Bounds on the lowest ²Σ⁺ and ⁴Σ⁺ levels of three electrons on charges 1, 3/2, 1 and 1 (line, R = 2 bohr)

Three electrons move in the continuum around fixed point charges: X(1), X(2), X(3) and X(4) lie on a line in that order, with spacing R, where R = 2. In atomic units Ĥ = h₁ + h₂ + h₃ + 1/r₁₂ + 1/r₁₃ + 1/r₂₃, with h = −∇²/2 − 1/r_X(1) − (3/2)/r_X(2) − 1/r_X(3) − 1/r_X(4). Energies omit the Coulomb energy among the centres, 1/2 + 2·(3/2)/2 + 1/4 + (3/2)/4 + 1/6 ≈ 2.792. The point group is C∞v, of whose rotations about the z axis only multiples of 45° are used to sort the states. In each of the sectors ²Σ⁺ (totally symmetric) and ⁴Σ⁺, the levels are E₀ ≤ E₁ ≤ …, with each multiplet counted once. Enclose E₀.

Bounds are rounded outwards (lower ones and ρ down, upper ones up). Percentage gaps come from the printed numbers.

The simplest bound unites the centres. With the hydrogen-like g_A = −∇²/2 − 4.5/r_A, h = (2/9)g_X(1) + (1/3)g_X(2) + (2/9)g_X(3) + (2/9)g_X(4), so dropping the repulsion and filling each g's shells gives at least −22.78125 for doublets (1s² 2s) and −15.1875 for quartets (1s 2s 2p). The states of h below −0.474 are counted by the eigenvalues above 1 of its Birman–Schwinger kernel. Expanding that in 1540 Sturmians, with a bound on the rest, shows that eigenvalue number 29 is at most 0.979, so there are only 28: 10×σ + 5×π + 3×δ + φ. Gaussian orbitals |i⟩ approximate those, and 2×π + 3×σ more allow for correlation. Bounds on their residuals prove h ≥ Σ eᵢ|i⟩⟨i| − 0.474(1 − P), where P projects on all 35. These are the main ones used below, with their radius about the centre of charge, their mean inverse distance from each kind of centre (which shows where they sit) and their e:

orbital | √⟨r²⟩ | ⟨1/r_X(1)⟩ | ⟨1/r_X(2)⟩ | ⟨1/r_X(3)⟩ | ⟨1/r_X(4)⟩ | e
1σ | 1.42 | 0.49 | 1.44 | 0.58 | 0.27 | −2.4021
2σ | 2.12 | 0.36 | 0.54 | 0.99 | 0.57 | −1.8499
3σ | 2.99 | 0.88 | 0.54 | 0.37 | 0.43 | −1.4991
4σ | 3.12 | 0.38 | 0.50 | 0.60 | 0.78 | −1.2560
1π | 2.4 | 0.35 | 0.52 | 0.45 | 0.28 | −1.2413
5σ | 3.2 | 0.32 | 0.40 | 0.42 | 0.25 | −0.9870
1δ | 3.7 | 0.25 | 0.32 | 0.31 | 0.23 | −0.7793
1φ | 5.3 | 0.19 | 0.22 | 0.21 | 0.18 | −0.5220

Without repulsion a configuration has its bare energy, the sum of its e. Bazley's projection restores part of the repulsion: by Cauchy–Schwarz, 1/r₁₂ is at least the operator that is (Q r₁₂ Q)⁻¹ on a set Q of orbital pairs and 0 elsewhere. One use of it is to split Ĥ into pairs, as half the sum of hᵢ + hⱼ + 2/rᵢⱼ. Each term is then above −3.541 (³Σ⁺) as a triplet and −3.607 (¹Σ⁺) as a singlet. That gives (3/4)(−3.541 − 3.607) ≥ −5.361 for doublets, which have on average 3/2 pairs of each kind, and (3/2)(−3.541) ≥ −5.312 for quartets, whose three pairs are all triplets. With the three projected repulsions kept together, a state with an electron outside P is only known to lie above the other two electrons' bound plus that electron's −0.474. That is a ceiling on the bounds, at −4.097 − 0.474 = −4.571 for doublets and −3.875 − 0.474 = −4.349 for quartets. With all pairs in Q, the sectors with the lowest bounds are:

sector | lowest configuration | bare | configurations | E₀ ≥
²Σ⁺ | (1σ)² 2σ | −2.4021 − 2.4021 − 1.8499 = −6.6541 | 1687 | −5.169
²Π | (1σ)² 1π | −2.4021 − 2.4021 − 1.2413 = −6.0455 | 2364 | −4.597
²Δ | (1σ)² 1δ | −2.4021 − 2.4021 − 0.7793 = −5.5835 | 1758 | ceiling
²Φ | (1σ)² 1φ | −2.4021 − 2.4021 − 0.5220 = −5.3262 | 1204 | ceiling
²Σ⁻ | 1σ (1π)² | −2.4021 − 1.2413 − 1.2413 = −4.8847 | 959 | ceiling
⁴Σ⁺ | 1σ 2σ 3σ | −2.4021 − 1.8499 − 1.4991 = −5.7511 | 682 | −4.728
⁴Π | 1σ 2σ 1π | −2.4021 − 1.8499 − 1.2413 = −5.4933 | 1102 | −4.410
⁴Δ | 1σ 2σ 1δ | −2.4021 − 1.8499 − 0.7793 = −5.0313 | 800 | ceiling
⁴Σ⁻ | 1σ (1π)² | −2.4021 − 1.2413 − 1.2413 = −4.8847 | 539 | ceiling
⁴Φ | 1σ 2σ 1φ | −2.4021 − 1.8499 − 0.5220 = −4.7740 | 546 | ceiling

The next bare energies in ²Σ⁺ are (1σ)² 3σ at −6.3033, 1σ (2σ)² at −6.1019 and (1σ)² 4σ at −6.0602. The next bare energies in ⁴Σ⁺ are 1σ 2σ 4σ at −5.5080, 1σ 2σ 5σ at −5.2390 and 1σ 3σ 4σ at −5.1572. With Q limited to pairs of the lowest orbitals (29 s in all), the ceiling and the first two levels' bounds are:

orbitals | ²Σ⁺ ceiling | E₀ ≥ | E₁ ≥ | ⁴Σ⁺ ceiling | E₀ ≥ | E₁ ≥
2 | −4.622 | −5.648 | −5.404 | −4.376 | −5.397 | −5.158
3 | −4.612 | −5.394 | −5.221 | −4.363 | −5.145 | −4.876
4 | −4.607 | −5.219 | −5.120 | −4.356 | −4.870 | −4.753
7 | −4.598 | −5.211 | −4.920 | −4.356 | −4.752 | −4.635
12 | −4.597 | −5.207 | −4.917 | −4.355 | −4.749 | −4.603
18 | −4.592 | −5.199 | −4.908 | −4.353 | −4.741 | −4.481
28 | −4.591 | −5.197 | −4.905 | −4.352 | −4.738 | −4.474
31 | −4.584 | −5.190 | −4.897 | −4.351 | −4.735 | −4.470
35 | −4.571 | −5.169 | −4.885 | −4.349 | −4.728 | −4.456

For a normalized ψ of K symmetrized correlated Gaussians, λ = ⟨Ĥ⟩ is an upper bound and r = (Ĥ − λ)ψ is the residual. If λ < ρ ≤ E₁, then (Ĥ − E₀)(Ĥ − ρ) ≥ 0, which gives Temple's E₀ ≥ λ − ‖r‖²/(ρ − λ). Even with half its kinetic energy, h is certified to stay above −4. So with T the electrons' kinetic energy and any s > 0, Ĥ + c ≥ (T + s)/2 for c = 12 + s/2. Dividing the product by Ĥ + c discounts the residual's short wavelengths, and gives the weighted bound E₀ ≥ λ − μ(ρ + c)/(ρ − λ) for a certified μ ≥ 2⟨r|(T + s)⁻¹|r⟩. Both norms are rounded up far enough to cover the rounding of λ.

²Σ⁺ has ρ = −4.885, s = 2 and c = 13:

K | λ | ‖r‖² | μ | Temple's bound | weighted bound | seconds
4 | −4.975 | 2.57 | 0.195 | −33.6 | −22.558 | 0.3
8 | −5.045 | 1.98 | 0.108 | −17.5 | −10.523 | 0.6
16 | −5.084 | 1.66 | 0.0563 | −13.43 | −7.380 | 1.4
32 | −5.105 | 1.04 | 0.0255 | −9.84 | −6.046 | 3.3
64 | −5.116 | 0.663 | 0.0111 | −7.99 | −5.506 | 9.7
128 | −5.120 | 0.463 | 0.00349 | −7.10 | −5.241 | 39
256 | −5.1213 | 0.211 | 0.000928 | −6.015 | −5.1532 | 150

In the last row ρ − λ = 0.2363, so the weighted bound subtracts 0.000928·8.115/0.2363 ≤ 0.0319.

⁴Σ⁺ has ρ = −4.456, s = 2 and c = 13:

K | λ | ‖r‖² | μ | Temple's bound | weighted bound | seconds
4 | −4.549 | 2.27 | 0.170 | −29.0 | −20.168 | 0.2
8 | −4.636 | 1.82 | 0.0994 | −14.8 | −9.355 | 0.5
16 | −4.674 | 1.37 | 0.0491 | −10.96 | −6.599 | 1.2
32 | −4.695 | 0.992 | 0.0209 | −8.85 | −5.443 | 3.0
64 | −4.703 | 0.594 | 0.00683 | −7.11 | −4.940 | 11
128 | −4.7063 | 0.352 | 0.00194 | −6.12 | −4.7726 | 40
256 | −4.7070 | 0.185 | 0.000429 | −5.445 | −4.7217 | 160

In the last row ρ − λ = 0.2510, so the weighted bound subtracts 0.000429·8.544/0.2510 ≤ 0.0147.

Here are the lower bounds together. In brackets is each one's gap to the best upper bound, relative to the ionization energy (the ion's ground energy, from a separate trial function, less this level's upper bound: −4.066 + 5.121 = 1.055 for ²Σ⁺) and the mean electron repulsion (0.964 for ⁴Σ⁺).

method | ²Σ⁺ | ⁴Σ⁺
united centres | −22.782 (1674%) | −15.188 (1087%)
bare | −6.6541 (145%) | −5.7511 (108%)
pairs | −5.361 (23%) | −5.312 (63%)
Bazley, 35 orbitals | −5.169 (4.5%) | −4.728 (2.2%)
Temple | −6.015 (85%) | −5.445 (77%)
weighted | −5.1532 (3.0%) | −4.7217 (1.5%)
E₀ ∈ | [−5.1532, −5.1213] | [−4.7217, −4.7070]

⁴Σ⁺ − ²Σ⁺ is in [0.3996, 0.4462], and the first row whose bound on ⁴Σ⁺ proves that order is "Bazley, 35 orbitals". Adding at most 2.792 for the centres puts ²Σ⁺ below −2.329, at least 0.204 below separated centres with one 1s electron on a charge 3/2, one 1s electron on a charge 1 and one 1s electron on another charge 1 (−9/8 − 1/2 − 1/2 = −2.125), which is not the only way to break up. Adding at least 2.791 for the centres puts ⁴Σ⁺ above −1.931, at least 0.194 above separated centres with one 1s electron on a charge 3/2, one 1s electron on a charge 1 and one 1s electron on another charge 1. The lowest doublet is ²Σ⁺, as the same methods give ²Π ≥ −4.597 and at least −4.571 in every other sector. The lowest quartet is ⁴Σ⁺, as the same methods give ⁴Π ≥ −4.410 and at least −4.349 in every other sector. The last trial functions have these means, which are not bounds (Σ runs over the electrons or their pairs, and equivalent centres are averaged):

state | kinetic energy | r₁₂ | Σ1/rᵢⱼ | Σ1/r_X(1) | Σ1/r_X(2) | Σ1/r_X(3) | Σ1/r_X(4)
²Σ⁺ | 2.260 | 3.11 | 1.287 | 1.407 | 2.713 | 1.826 | 1.368
⁴Σ⁺ | 2.565 | 3.78 | 0.964 | 1.697 | 2.290 | 1.701 | 1.402